What an optimal P, Q and G certificate looks like

Example 1: the phosphonium ion, in cc-pVDZ

The phosphonium ion (H₄P⁺, SMILES [PH4+]). Its nuclei are fixed at these points, in Å:
P 0 0 0
H2 0.794 0.794 −0.794
H3 −0.794 0.794 0.794
H4 −0.794 −0.794 −0.794
H5 0.794 −0.794 0.794
We keep 8 electrons in 33 localized RHF/cc-pVDZ orbitals, and freeze 10 core electrons. Filled in Hartree–Fock: 1 = σ(P–H2), 2 = σ(P–H3), 3 = σ(P–H4), 4 = σ(P–H5). Empty: 5 = σ*(P–H2), 6 = σ*(P–H3), 7 = σ*(P–H4), 8 = σ*(P–H5). Outer (empty, and beyond the valence shells): 9–17 = s, px, py, pz, dxy, dyz, dz², dxz, dx²−y² on P; 18–21 = s, px, py, pz on H2; 22–25 = s, px, py, pz on H3; 26–29 = s, px, py, pz on H4; 30–33 = s, px, py, pz on H5.

H is the Hamiltonian in these orbitals, defined by its integrals rounded to doubles, and E₀ is its lowest singlet energy, in this finite basis and not the continuum. Energies are in millihartree, measured from the Hartree–Fock energy, rounded to −342.78437 hartree. Hartree–Fock means the solution that our iterations reach, which need not be the lowest. Bounds are proved, rounding errors included, and other numbers are only computed. The bounds are rounded outwards, and the windows between them come from the printed numbers. A solve can stop short of its optimum, usually by under 0.1 millihartree, so two solves of the same program can differ slightly.

A lower bound L comes from a semidefinite program that writes H − L as a sum of squares, plus terms that vanish at this electron number and spin. The P, Q and G conditions supply the squares O†O in which O is a sum of terms a_p a_q (P), of terms a†_p a†_q (Q), or of terms a†_p a_q and a constant (G).

An upper bound comes from a trial state, for which we try two or more choices of orbitals and starting point, suggested by a rough solve of a larger program that also has squares of cubic operators, and keep the most promising. Apart from the bound, we compute the state's second-order perturbation correction, from a random sample of its terms if there are too many to sum.

A selected-CI trial state of about 500,000 determinants in localized orbitals gives E₀ ≤ −160.1, and second-order perturbation theory would lower its energy by 1.3. P, Q and G give E₀ ≥ −190.4, so the window between the bounds is 30.3 wide.

Each condition splits into blocks by the spin of O. Singlet P has the terms b(p,q) = (a_p↑ a_q↓ + a_q↑ a_p↓)/√2 and b(p,p) = a_p↑ a_p↓, and singlet Q has their adjoints. Singlet G has e(p,q) = (a†_p↑ a_q↑ + a†_p↓ a_q↓)/√2. For a triplet block we show one spin component, which carries the weight of all three. Every term of G has its Hartree–Fock mean subtracted. A block's weight is the sum of its squared coefficients, its rank counts its orthogonal squares that weigh over 1 millihartree, and its slack is the mean of its squares in the trial state. The slacks add up to the window, apart from rounding. A spin multiplet of squares counts once in the rank, and in full in the weight.
block | rank | weight | slack
singlet P | 433 | 57000 | 5.64
triplet P | 364 | 120000 | 5.87
singlet Q | 4 | 730 | 1.83
triplet Q | 0 | under 1 | 0.00
singlet G | 119 | 41000 | 11.77
triplet G | 89 | 28000 | 5.07

Let Z be a block's Gram matrix, so that its squares sum to Σ Z_AB A†B over its terms A and B. A term's weight is Z_AA. Completing the square on A splits off Z_AA O†O, with O = Σ_B (Z_AB/Z_AA) B. The bound is tight only if O nearly annihilates the ground state. If Hartree–Fock dominates that state, O is built mostly of terms that annihilate Hartree–Fock, and uses the other terms X to cancel what correlation leaves. If X is nearly orthogonal to the rest of those, its best coefficient is about −Σ_B c_B ⟨X†B⟩/⟨X†X⟩, where the c_B are the coefficients of the terms that annihilate Hartree–Fock. Below, means are in the trial state, in thousandths.

Singlet P. Here are some of its heaviest terms.
term | orbitals | weight
b(27,27) | outer px(H4) | 550
b(29,27) | outer pz(H4) and outer px(H4) | 460
b(28,27) | outer py(H4) and outer px(H4) | 460
b(19,1) | outer px(H2) and σ(P–H2) | 280
b(22,22) | outer s(H3) | 240
b(18,18) | outer s(H2) | 240
b(26,26) | outer s(H4) | 240
b(19,5) | outer px(H2) and σ*(P–H2) | 230

Complete the square on b(27,27). The largest term of O that doesn't annihilate Hartree–Fock is X = b(3,3), for σ(P–H4), with ⟨X†X⟩ = 973. The largest that do are these.
term B | orbitals | coefficient | ⟨B†B⟩ | ⟨X†B⟩
b(27,27) | outer px(H4) | 1.00 | 0.48 | −21
b(26,7) | outer s(H4) and σ*(P–H4) | 0.24 | 0.37 | −18
b(7,7) | σ*(P–H4) | 0.21 | 7.6 | −80
b(29,29) | outer pz(H4) | 0.19 | 0.48 | −21
b(28,28) | outer py(H4) | 0.19 | 0.48 | −21
b(7,3) | σ*(P–H4) and σ(P–H4) | −0.18 | 4.4 | 11
b(27,7) | outer px(H4) and σ*(P–H4) | 0.17 | 0.027 | 2
b(26,3) | outer s(H4) and σ(P–H4) | −0.16 | 0.30 | −4
These suggest −(−1.00·21 − 0.24·18 − 0.21·80 − 0.19·21 − 0.19·21 − 0.18·11 + 0.17·2 + 0.16·4)/973 = 0.053 for the coefficient of X, and the certificate has 0.064.
With only the terms that annihilate Hartree–Fock, ⟨O†O⟩ would be 3.5. With all its terms it is 0.05.

Complete the square on b(18,18). The largest term of O that doesn't annihilate Hartree–Fock is X = b(1,1), for σ(P–H2), with ⟨X†X⟩ = 973. The largest that do are these.
term B | orbitals | coefficient | ⟨B†B⟩ | ⟨X†B⟩
b(18,18) | outer s(H2) | 1.00 | 0.27 | −16
b(20,20) | outer py(H2) | 0.32 | 0.48 | −21
b(19,19) | outer px(H2) | 0.32 | 0.48 | −21
b(21,21) | outer pz(H2) | 0.32 | 0.48 | −21
b(5,5) | σ*(P–H2) | 0.24 | 7.6 | −80
These suggest −(−1.00·16 − 0.32·21 − 0.32·21 − 0.32·21 − 0.24·80)/973 = 0.057 for the coefficient of X, and the certificate has 0.063.
With only the terms that annihilate Hartree–Fock, ⟨O†O⟩ would be 3.3. With all its terms it is 0.07.

Triplet P. Here are some of its heaviest terms.
term | orbitals | weight
a23↑ a2↑ | outer px(H3) and σ(P–H3) | 2300
a24↑ a23↑ | outer py(H3) and outer px(H3) | 960
a33↑ a8↑ | outer pz(H5) and σ*(P–H5) | 760
a24↑ a22↑ | outer py(H3) and outer s(H3) | 720
a22↑ a2↑ | outer s(H3) and σ(P–H3) | 680
a5↑ a1↑ | σ*(P–H2) and σ(P–H2) | 580
a16↑ a2↑ | outer dxz(P) and σ(P–H3) | 490
a17↑ a13↑ | outer dx²−y²(P) and outer dxy(P) | 360

Complete the square on a23↑ a2↑. Its largest terms are these.
term B | orbitals | coefficient | ⟨B†B⟩
a23↑ a2↑ | outer px(H3) and σ(P–H3) | 1.00 | 0.098
a23↑ a6↑ | outer px(H3) and σ*(P–H3) | −0.18 | 0.033
a23↑ a3↑ | outer px(H3) and σ(P–H4) | −0.10 | 0.95
a24↑ a2↑ | outer py(H3) and σ(P–H3) | −0.08 | 0.098
a25↑ a2↑ | outer pz(H3) and σ(P–H3) | −0.08 | 0.098
a23↑ a22↑ | outer px(H3) and outer s(H3) | −0.07 | 0.0011
With only the terms that annihilate Hartree–Fock, ⟨O†O⟩ would be 0.02. With all its terms it is 0.02.

Complete the square on a5↑ a1↑. The largest term of O that doesn't annihilate Hartree–Fock is X = a2↑ a1↑, for σ(P–H3) and σ(P–H2), with ⟨X†X⟩ = 960. The largest that do are these.
term B | orbitals | coefficient | ⟨B†B⟩ | ⟨X†B⟩
a5↑ a1↑ | σ*(P–H2) and σ(P–H2) | 1.00 | 3.0 | −1
a16↑ a1↑ | outer dxz(P) and σ(P–H2) | −0.40 | 1.6 | 5
a13↑ a1↑ | outer dxy(P) and σ(P–H2) | 0.40 | 1.6 | 5
a14↑ a1↑ | outer dyz(P) and σ(P–H2) | −0.40 | 1.6 | −5
a18↑ a1↑ | outer s(H2) and σ(P–H2) | 0.38 | 0.044 | 1
a11↑ a1↑ | outer py(P) and σ(P–H2) | −0.12 | 0.97 | 1
a12↑ a1↑ | outer pz(P) and σ(P–H2) | 0.12 | 0.97 | 1
a10↑ a1↑ | outer px(P) and σ(P–H2) | −0.12 | 0.97 | −1
These suggest −(−1.00·1 − 0.40·5 + 0.40·5 + 0.40·5 + 0.38·1 − 0.12·1 + 0.12·1 + 0.12·1)/960 = −0.002 for the coefficient of X, and the certificate has −0.005.
With only the terms that annihilate Hartree–Fock, ⟨O†O⟩ would be 0.59. With all its terms it is 0.60.

Singlet Q. Here are some of its heaviest terms.
term | orbitals | weight
b(3,3)† | σ(P–H4) | 170

Complete the square on b(3,3)†. The largest term of O that doesn't annihilate Hartree–Fock is X = b(7,7)†, for σ*(P–H4), with ⟨X†X⟩ = 985. The largest that do are these.
term B | orbitals | coefficient | ⟨B†B⟩ | ⟨X†B⟩
b(3,3)† | σ(P–H4) | 1.00 | 14.0 | −80
b(4,4)† | σ(P–H5) | 0.08 | 14.0 | −11
b(2,2)† | σ(P–H3) | 0.08 | 14.0 | −11
b(1,1)† | σ(P–H2) | 0.08 | 14.0 | −11
b(7,3)† | σ*(P–H4) and σ(P–H4) | −0.05 | 13.5 | −10
These suggest −(−1.00·80 − 0.08·11 − 0.08·11 − 0.08·11 + 0.05·10)/985 = 0.083 for the coefficient of X, and the certificate has 0.097.
With only the terms that annihilate Hartree–Fock, ⟨O†O⟩ would be 15.5. With all its terms it is 2.7.

Singlet G. Here are some of its heaviest terms.
term | orbitals | weight
e(4,31) | outer px(H5) → σ(P–H5) | 1100
e(2,6) | σ*(P–H3) → σ(P–H3) | 380
e(2,22) | outer s(H3) → σ(P–H3) | 310
e(4,16) | outer dxz(P) → σ(P–H5) | 250
e(3,15) | outer dz²(P) → σ(P–H4) | 220
e(8,31) | outer px(H5) → σ*(P–H5) | 200
e(3,9) | outer s(P) → σ(P–H4) | 190
e(3,10) | outer px(P) → σ(P–H4) | 180

Complete the square on e(4,31). The largest term of O that doesn't annihilate Hartree–Fock is X = e(31,4), for σ(P–H5) → outer px(H5), with ⟨X†X⟩ = 979. The largest that do are these.
term B | orbitals | coefficient | ⟨B†B⟩ | ⟨X†B⟩
e(4,31) | outer px(H5) → σ(P–H5) | 1.00 | 1.0 | −21
e(8,31) | outer px(H5) → σ*(P–H5) | −0.17 | 0.99 | 0
e(30,31) | outer px(H5) → outer s(H5) | −0.11 | 1.1 | 0
e(4,30) | outer s(H5) → σ(P–H5) | 0.11 | 0.91 | −6
e(31,30) | outer s(H5) → outer px(H5) | 0.10 | 0.87 | −3
e(31,31) | outer px(H5) | −0.09 | 1.5 | 2
e(1,31) | outer px(H5) → σ(P–H2) | −0.07 | 0.10 | 2
These suggest −(−1.00·21 − 0.11·6 − 0.10·3 − 0.09·2 − 0.07·2)/979 = 0.023 for the coefficient of X, and the certificate has 0.026.
With only the terms that annihilate Hartree–Fock, ⟨O†O⟩ would be 1.4. With all its terms it is 0.09.

Complete the square on e(3,9). The largest term of O that doesn't annihilate Hartree–Fock is X = e(7,3), for σ(P–H4) → σ*(P–H4), with ⟨X†X⟩ = 977. The largest that do are these.
term B | orbitals | coefficient | ⟨B†B⟩ | ⟨X†B⟩
e(3,9) | outer s(P) → σ(P–H4) | 1.00 | 0.28 | 0
e(3,7) | σ*(P–H4) → σ(P–H4) | −0.44 | 9.2 | −80
e(3,10) | outer px(P) → σ(P–H4) | −0.43 | 0.63 | −4
e(3,11) | outer py(P) → σ(P–H4) | −0.43 | 0.63 | −4
e(3,12) | outer pz(P) → σ(P–H4) | −0.43 | 0.63 | −4
e(2,10) | outer px(P) → σ(P–H3) | −0.38 | 0.63 | −9
e(1,12) | outer pz(P) → σ(P–H2) | −0.38 | 0.63 | −9
These suggest −(0.44·80 + 0.43·4 + 0.43·4 + 0.43·4 + 0.38·9 + 0.38·9)/977 = −0.048 for the coefficient of X, and the certificate has −0.062.
With only the terms that annihilate Hartree–Fock, ⟨O†O⟩ would be 18.1. With all its terms it is 0.83.

Triplet G. Here are some of its heaviest terms.
term | orbitals | weight
a†1↓ a21↑ | outer pz(H2) → σ(P–H2) | 980
a†3↓ a26↑ | outer s(H4) → σ(P–H4) | 380
a†3↓ a7↑ | σ*(P–H4) → σ(P–H4) | 260
a†1↓ a13↑ | outer dxy(P) → σ(P–H2) | 190
a†1↓ a9↑ | outer s(P) → σ(P–H2) | 130
a†5↓ a19↑ | outer px(H2) → σ*(P–H2) | 100
a†6↓ a25↑ | outer pz(H3) → σ*(P–H3) | 100
a†7↓ a28↑ | outer py(H4) → σ*(P–H4) | 99

Complete the square on a†1↓ a21↑. The largest term of O that doesn't annihilate Hartree–Fock is X = a†21↓ a1↑, for σ(P–H2) → outer pz(H2), with ⟨X†X⟩ = 979. The largest that do are these.
term B | orbitals | coefficient | ⟨B†B⟩ | ⟨X†B⟩
a†1↓ a21↑ | outer pz(H2) → σ(P–H2) | 1.00 | 0.83 | 21
a†1↓ a19↑ | outer px(H2) → σ(P–H2) | −0.21 | 0.83 | 1
a†1↓ a20↑ | outer py(H2) → σ(P–H2) | −0.21 | 0.83 | 1
a†5↓ a21↑ | outer pz(H2) → σ*(P–H2) | 0.10 | 0.99 | 0
a†3↓ a21↑ | outer pz(H2) → σ(P–H4) | −0.10 | 0.037 | −2
a†1↓ a13↑ | outer dxy(P) → σ(P–H2) | −0.07 | 0.45 | 7
a†1↓ a15↑ | outer dz²(P) → σ(P–H2) | 0.06 | 0.92 | −9
These suggest −(1.00·21 − 0.21·1 − 0.21·1 + 0.10·2 − 0.07·7 − 0.06·9)/979 = −0.020 for the coefficient of X, and the certificate has −0.020.
With only the terms that annihilate Hartree–Fock, ⟨O†O⟩ would be 0.65. With all its terms it is 0.04.

Complete the square on a†7↓ a28↑. The largest term of O that doesn't annihilate Hartree–Fock is X = a†7↓ a3↑, for σ(P–H4) → σ*(P–H4), with ⟨X†X⟩ = 976. The largest that do are these.
term B | orbitals | coefficient | ⟨B†B⟩ | ⟨X†B⟩
a†3↓ a28↑ | outer py(H4) → σ(P–H4) | 1.02 | 0.83 | −1
a†7↓ a28↑ | outer py(H4) → σ*(P–H4) | 1.00 | 0.99 | −3
a†3↓ a26↑ | outer s(H4) → σ(P–H4) | −0.65 | 0.66 | 13
a†3↓ a27↑ | outer px(H4) → σ(P–H4) | −0.50 | 0.83 | −1
a†3↓ a29↑ | outer pz(H4) → σ(P–H4) | −0.50 | 0.83 | −1
a†3↓ a7↑ | σ*(P–H4) → σ(P–H4) | −0.45 | 7.8 | 80
a†7↓ a26↑ | outer s(H4) → σ*(P–H4) | 0.39 | 0.64 | −3
These suggest −(−1.02·1 − 1.00·3 − 0.65·13 + 0.50·1 + 0.50·1 − 0.45·80 − 0.39·3)/976 = 0.050 for the coefficient of X, and the certificate has 0.052.
With only the terms that annihilate Hartree–Fock, ⟨O†O⟩ would be 4.4. With all its terms it is 0.55.

Example 2: the formamidinium ion with the three bonds at C each 16° out of plane, in cc-pVDZ

The definitions and methods carry over from above, with every symbol now referring to this example.

The formamidinium ion (CH₅N₂⁺, SMILES NC=[NH2+], with its heavy atoms numbered from the left), with the three bonds at C each 16° out of plane. Its nuclei are fixed at these points, in Å:
N1 0.049 −0.173 −1.108
C −0.253 0.442 0
N3 0.049 −0.173 1.108
H4 0.101 −1.184 −1.162
H5 0.243 0.34 −1.957
H6 0.144 1.453 0
H7 0.243 0.34 1.957
H8 0.101 −1.184 1.162
We keep 18 electrons in 64 localized RHF/cc-pVDZ orbitals, and freeze 6 core electrons. Filled in Hartree–Fock: 1 = σ(N1–C), 2 = π(N1–C), 3 = σ(N1–H4), 4 = σ(N1–H5), 5 = σ(C–N3), 6 = π(C–N3), 7 = σ(C–H6), 8 = σ(N3–H7), 9 = σ(N3–H8). Empty: 10 = σ*(N1–C), 11 = π*(N1–C–N3), 12 = σ*(N1–H4), 13 = σ*(N1–H5), 14 = σ*(C–N3), 15 = σ*(C–H6), 16 = σ*(N3–H7), 17 = σ*(N3–H8). Outer (empty, and beyond the valence shells): 18–26 = s, px, py, pz, dxy, dyz, dz², dxz, dx²−y² on N1; 27–35 = s, px, py, pz, dxy, dyz, dz², dxz, dx²−y² on C; 36–44 = s, px, py, pz, dxy, dyz, dz², dxz, dx²−y² on N3; 45–48 = s, px, py, pz on H4; 49–52 = s, px, py, pz on H5; 53–56 = s, px, py, pz on H6; 57–60 = s, px, py, pz on H7; 61–64 = s, px, py, pz on H8.

Energies are in millihartree, measured from the Hartree–Fock energy, rounded to −149.43574 hartree.

A selected-CI trial state of about 1.6 million determinants in localized orbitals gives E₀ ≤ −483.9, and second-order perturbation theory would lower its energy by 25.5. P, Q and G give E₀ ≥ −662.4, so the window between the bounds is 178.5 wide.

block | rank | weight | slack
singlet P | 1522 | 130000 | 26.37
triplet P | 1308 | 260000 | 21.75
singlet Q | 24 | 2100 | 7.92
triplet Q | 3 | 45 | 0.25
singlet G | 507 | 120000 | 94.02
triplet G | 300 | 65000 | 28.04

Singlet P. Here are some of its heaviest terms.
term | orbitals | weight
b(55,55) | outer py(H6) | 500
b(63,63) | outer py(H8) | 500
b(56,56) | outer pz(H6) | 500
b(51,51) | outer py(H5) | 490
b(54,54) | outer px(H6) | 480
b(48,48) | outer pz(H4) | 470
b(58,58) | outer px(H7) | 460
b(62,62) | outer px(H8) | 450

Complete the square on b(55,55). The largest term of O that doesn't annihilate Hartree–Fock is X = b(7,7), for σ(C–H6), with ⟨X†X⟩ = 978. The largest that do are these.
term B | orbitals | coefficient | ⟨B†B⟩ | ⟨X†B⟩
b(55,55) | outer py(H6) | 1.00 | 0.17 | −12
b(53,15) | outer s(H6) and σ*(C–H6) | 0.30 | 0.21 | −14
b(55,15) | outer py(H6) and σ*(C–H6) | −0.27 | 0.017 | 0
b(15,15) | σ*(C–H6) | 0.27 | 6.3 | −76
b(53,53) | outer s(H6) | 0.22 | 0.20 | −13
b(54,54) | outer px(H6) | 0.20 | 0.34 | −18
b(56,56) | outer pz(H6) | 0.19 | 0.33 | −17
b(53,7) | outer s(H6) and σ(C–H6) | −0.17 | 0.33 | 4
These suggest −(−1.00·12 − 0.30·14 − 0.27·76 − 0.22·13 − 0.20·18 − 0.19·17 − 0.17·4)/978 = 0.048 for the coefficient of X, and the certificate has 0.064.
With only the terms that annihilate Hartree–Fock, ⟨O†O⟩ would be 2.7. With all its terms it is 0.22.

Complete the square on b(48,48). The largest term of O that doesn't annihilate Hartree–Fock is X = b(3,3), for σ(N1–H4), with ⟨X†X⟩ = 978. The largest that do are these.
term B | orbitals | coefficient | ⟨B†B⟩ | ⟨X†B⟩
b(48,48) | outer pz(H4) | 1.00 | 0.26 | −15
b(12,12) | σ*(N1–H4) | 0.24 | 5.6 | −71
b(45,12) | outer s(H4) and σ*(N1–H4) | 0.22 | 0.26 | −15
b(45,3) | outer s(H4) and σ(N1–H4) | −0.19 | 0.41 | 2
b(46,46) | outer px(H4) | 0.18 | 0.28 | −16
b(47,47) | outer py(H4) | 0.16 | 0.10 | −10
These suggest −(−1.00·15 − 0.24·71 − 0.22·15 − 0.19·2 − 0.18·16 − 0.16·10)/978 = 0.041 for the coefficient of X, and the certificate has 0.059.
With only the terms that annihilate Hartree–Fock, ⟨O†O⟩ would be 2.2. With all its terms it is 0.26.

Triplet P. Here are some of its heaviest terms.
term | orbitals | weight
a47↑ a3↑ | outer py(H4) and σ(N1–H4) | 2700
a55↑ a7↑ | outer py(H6) and σ(C–H6) | 2500
a60↑ a8↑ | outer pz(H7) and σ(N3–H7) | 2400
a54↑ a7↑ | outer px(H6) and σ(C–H6) | 2000
a56↑ a7↑ | outer pz(H6) and σ(C–H6) | 1900
a48↑ a3↑ | outer pz(H4) and σ(N1–H4) | 1800
a50↑ a4↑ | outer px(H5) and σ(N1–H5) | 1700
a46↑ a3↑ | outer px(H4) and σ(N1–H4) | 1700

Complete the square on a47↑ a3↑. Its largest terms are these.
term B | orbitals | coefficient | ⟨B†B⟩
a47↑ a3↑ | outer py(H4) and σ(N1–H4) | 1.00 | 0.034
a26↑ a3↑ | outer dx²−y²(N1) and σ(N1–H4) | 0.12 | 1.2
a45↑ a3↑ | outer s(H4) and σ(N1–H4) | −0.12 | 0.11
a12↑ a3↑ | σ*(N1–H4) and σ(N1–H4) | −0.10 | 1.7
a46↑ a2↑ | outer px(H4) and π(N1–C) | 0.09 | 0.45
a47↑ a1↑ | outer py(H4) and σ(N1–C) | −0.08 | 0.30
With only the terms that annihilate Hartree–Fock, ⟨O†O⟩ would be 0.02. With all its terms it is 0.02.

Complete the square on a48↑ a3↑. Its largest terms are these.
term B | orbitals | coefficient | ⟨B†B⟩
a48↑ a3↑ | outer pz(H4) and σ(N1–H4) | 1.00 | 0.15
a48↑ a12↑ | outer pz(H4) and σ*(N1–H4) | −0.14 | 0.045
a47↑ a4↑ | outer py(H4) and σ(N1–H5) | −0.14 | 0.29
a47↑ a1↑ | outer py(H4) and σ(N1–C) | 0.11 | 0.30
a48↑ a4↑ | outer pz(H4) and σ(N1–H5) | −0.11 | 0.53
a21↑ a3↑ | outer pz(N1) and σ(N1–H4) | −0.08 | 1.0
With only the terms that annihilate Hartree–Fock, ⟨O†O⟩ would be 0.04. With all its terms it is 0.04.

Singlet Q. Here are some of its heaviest terms.
term | orbitals | weight
b(5,5)† | σ(C–N3) | 210
b(8,8)† | σ(N3–H7) | 210
b(9,9)† | σ(N3–H8) | 210
b(7,7)† | σ(C–H6) | 180
b(6,6)† | π(C–N3) | 93
b(6,5)† | π(C–N3) and σ(C–N3) | 87
b(8,6)† | σ(N3–H7) and π(C–N3) | 39
b(9,6)† | σ(N3–H8) and π(C–N3) | 38

Complete the square on b(5,5)†. The largest term of O that doesn't annihilate Hartree–Fock is X = b(14,14)†, for σ*(C–N3), with ⟨X†X⟩ = 980. The largest that do are these.
term B | orbitals | coefficient | ⟨B†B⟩ | ⟨X†B⟩
b(5,5)† | σ(C–N3) | 1.00 | 5.1 | −52
b(6,6)† | π(C–N3) | 0.18 | 12.6 | −18
b(8,8)† | σ(N3–H7) | 0.11 | 8.4 | −8
b(9,9)† | σ(N3–H8) | 0.10 | 8.6 | −8
b(9,8)† | σ(N3–H8) and σ(N3–H7) | −0.06 | 1.8 | −1
b(8,5)† | σ(N3–H7) and σ(C–N3) | −0.05 | 1.4 | 6
b(7,7)† | σ(C–H6) | 0.05 | 11.3 | −9
b(7,5)† | σ(C–H6) and σ(C–N3) | −0.04 | 1.2 | 6
These suggest −(−1.00·52 − 0.18·18 − 0.11·8 − 0.10·8 + 0.06·1 − 0.05·6 − 0.05·9 − 0.04·6)/980 = 0.059 for the coefficient of X, and the certificate has 0.077.
With only the terms that annihilate Hartree–Fock, ⟨O†O⟩ would be 8.1. With all its terms it is 4.0.

Singlet G. Here are some of its heaviest terms.
term | orbitals | weight
e(3,47) | outer py(H4) → σ(N1–H4) | 1500
e(7,55) | outer py(H6) → σ(C–H6) | 1300
e(4,51) | outer py(H5) → σ(N1–H5) | 1100
e(7,54) | outer px(H6) → σ(C–H6) | 1000
e(3,48) | outer pz(H4) → σ(N1–H4) | 980
e(9,62) | outer px(H8) → σ(N3–H8) | 950
e(4,50) | outer px(H5) → σ(N1–H5) | 950
e(1,10) | σ*(N1–C) → σ(N1–C) | 720

Complete the square on e(3,47). The largest term of O that doesn't annihilate Hartree–Fock is X = e(12,3), for σ(N1–H4) → σ*(N1–H4), with ⟨X†X⟩ = 986. The largest that do are these.
term B | orbitals | coefficient | ⟨B†B⟩ | ⟨X†B⟩
e(3,47) | outer py(H4) → σ(N1–H4) | 1.00 | 0.36 | 2
e(3,45) | outer s(H4) → σ(N1–H4) | −0.17 | 0.73 | −11
e(3,12) | σ*(N1–H4) → σ(N1–H4) | −0.15 | 10.5 | −71
e(2,46) | outer px(H4) → π(N1–C) | 0.12 | 0.51 | 15
e(4,48) | outer pz(H4) → σ(N1–H5) | −0.10 | 0.19 | −8
e(45,47) | outer py(H4) → outer s(H4) | −0.09 | 0.36 | 0
These suggest −(1.00·2 + 0.17·11 + 0.15·71 + 0.12·15 + 0.10·8)/986 = −0.017 for the coefficient of X, and the certificate has −0.028.
With only the terms that annihilate Hartree–Fock, ⟨O†O⟩ would be 2.0. With all its terms it is 0.24.

Complete the square on e(7,54). The largest term of O that doesn't annihilate Hartree–Fock is X = e(54,7), for σ(C–H6) → outer px(H6), with ⟨X†X⟩ = 983. The largest that do are these.
term B | orbitals | coefficient | ⟨B†B⟩ | ⟨X†B⟩
e(7,54) | outer px(H6) → σ(C–H6) | 1.00 | 0.64 | −18
e(7,55) | outer py(H6) → σ(C–H6) | 0.17 | 0.45 | 1
e(15,54) | outer px(H6) → σ*(C–H6) | −0.14 | 0.64 | 0
e(53,54) | outer px(H6) → outer s(H6) | −0.09 | 0.67 | 0
e(6,27) | outer s(C) → π(C–N3) | 0.09 | 0.21 | −3
e(2,27) | outer s(C) → π(N1–C) | 0.09 | 0.21 | −3
e(7,27) | outer s(C) → σ(C–H6) | −0.08 | 0.40 | −1
These suggest −(−1.00·18 + 0.17·1 − 0.09·3 − 0.09·3 + 0.08·1)/983 = 0.019 for the coefficient of X, and the certificate has 0.024.
With only the terms that annihilate Hartree–Fock, ⟨O†O⟩ would be 1.0. With all its terms it is 0.22.

Triplet G. Here are some of its heaviest terms.
term | orbitals | weight
a†9↓ a63↑ | outer py(H8) → σ(N3–H8) | 1400
a†8↓ a60↑ | outer pz(H7) → σ(N3–H7) | 1200
a†7↓ a55↑ | outer py(H6) → σ(C–H6) | 1100
a†8↓ a59↑ | outer py(H7) → σ(N3–H7) | 990
a†7↓ a54↑ | outer px(H6) → σ(C–H6) | 920
a†9↓ a64↑ | outer pz(H8) → σ(N3–H8) | 850
a†4↓ a50↑ | outer px(H5) → σ(N1–H5) | 840
a†3↓ a46↑ | outer px(H4) → σ(N1–H4) | 820

Complete the square on a†9↓ a63↑. The largest term of O that doesn't annihilate Hartree–Fock is X = a†63↓ a9↑, for σ(N3–H8) → outer py(H8), with ⟨X†X⟩ = 985. The largest that do are these.
term B | orbitals | coefficient | ⟨B†B⟩ | ⟨X†B⟩
a†9↓ a63↑ | outer py(H8) → σ(N3–H8) | 1.00 | 0.20 | 10
a†9↓ a38↑ | outer py(N3) → σ(N3–H8) | 0.12 | 0.23 | 1
a†6↓ a62↑ | outer px(H8) → π(C–N3) | 0.10 | 0.081 | 1
a†8↓ a64↑ | outer pz(H8) → σ(N3–H7) | 0.10 | 0.031 | 0
a†17↓ a63↑ | outer py(H8) → σ*(N3–H8) | 0.08 | 0.29 | 0
a†5↓ a44↑ | outer dx²−y²(N3) → σ(C–N3) | −0.08 | 0.23 | 0
a†5↓ a63↑ | outer py(H8) → σ(C–N3) | −0.07 | 0.015 | −1
These suggest −(1.00·10 + 0.12·1 + 0.10·1 + 0.07·1)/985 = −0.010 for the coefficient of X, and the certificate has −0.013.
With only the terms that annihilate Hartree–Fock, ⟨O†O⟩ would be 0.27. With all its terms it is 0.06.

Complete the square on a†3↓ a46↑. The largest term of O that doesn't annihilate Hartree–Fock is X = a†46↓ a3↑, for σ(N1–H4) → outer px(H4), with ⟨X†X⟩ = 985. The largest that do are these.
term B | orbitals | coefficient | ⟨B†B⟩ | ⟨X†B⟩
a†3↓ a46↑ | outer px(H4) → σ(N1–H4) | 1.00 | 0.47 | 16
a†2↓ a20↑ | outer py(N1) → π(N1–C) | −0.17 | 0.19 | 0
a†12↓ a46↑ | outer px(H4) → σ*(N1–H4) | 0.13 | 0.66 | 0
a†2↓ a47↑ | outer py(H4) → π(N1–C) | 0.13 | 0.036 | 2
a†4↓ a46↑ | outer px(H4) → σ(N1–H5) | −0.11 | 0.035 | −1
These suggest −(1.00·16 + 0.13·2 + 0.11·1)/985 = −0.017 for the coefficient of X, and the certificate has −0.021.
With only the terms that annihilate Hartree–Fock, ⟨O†O⟩ would be 0.44. With all its terms it is 0.14.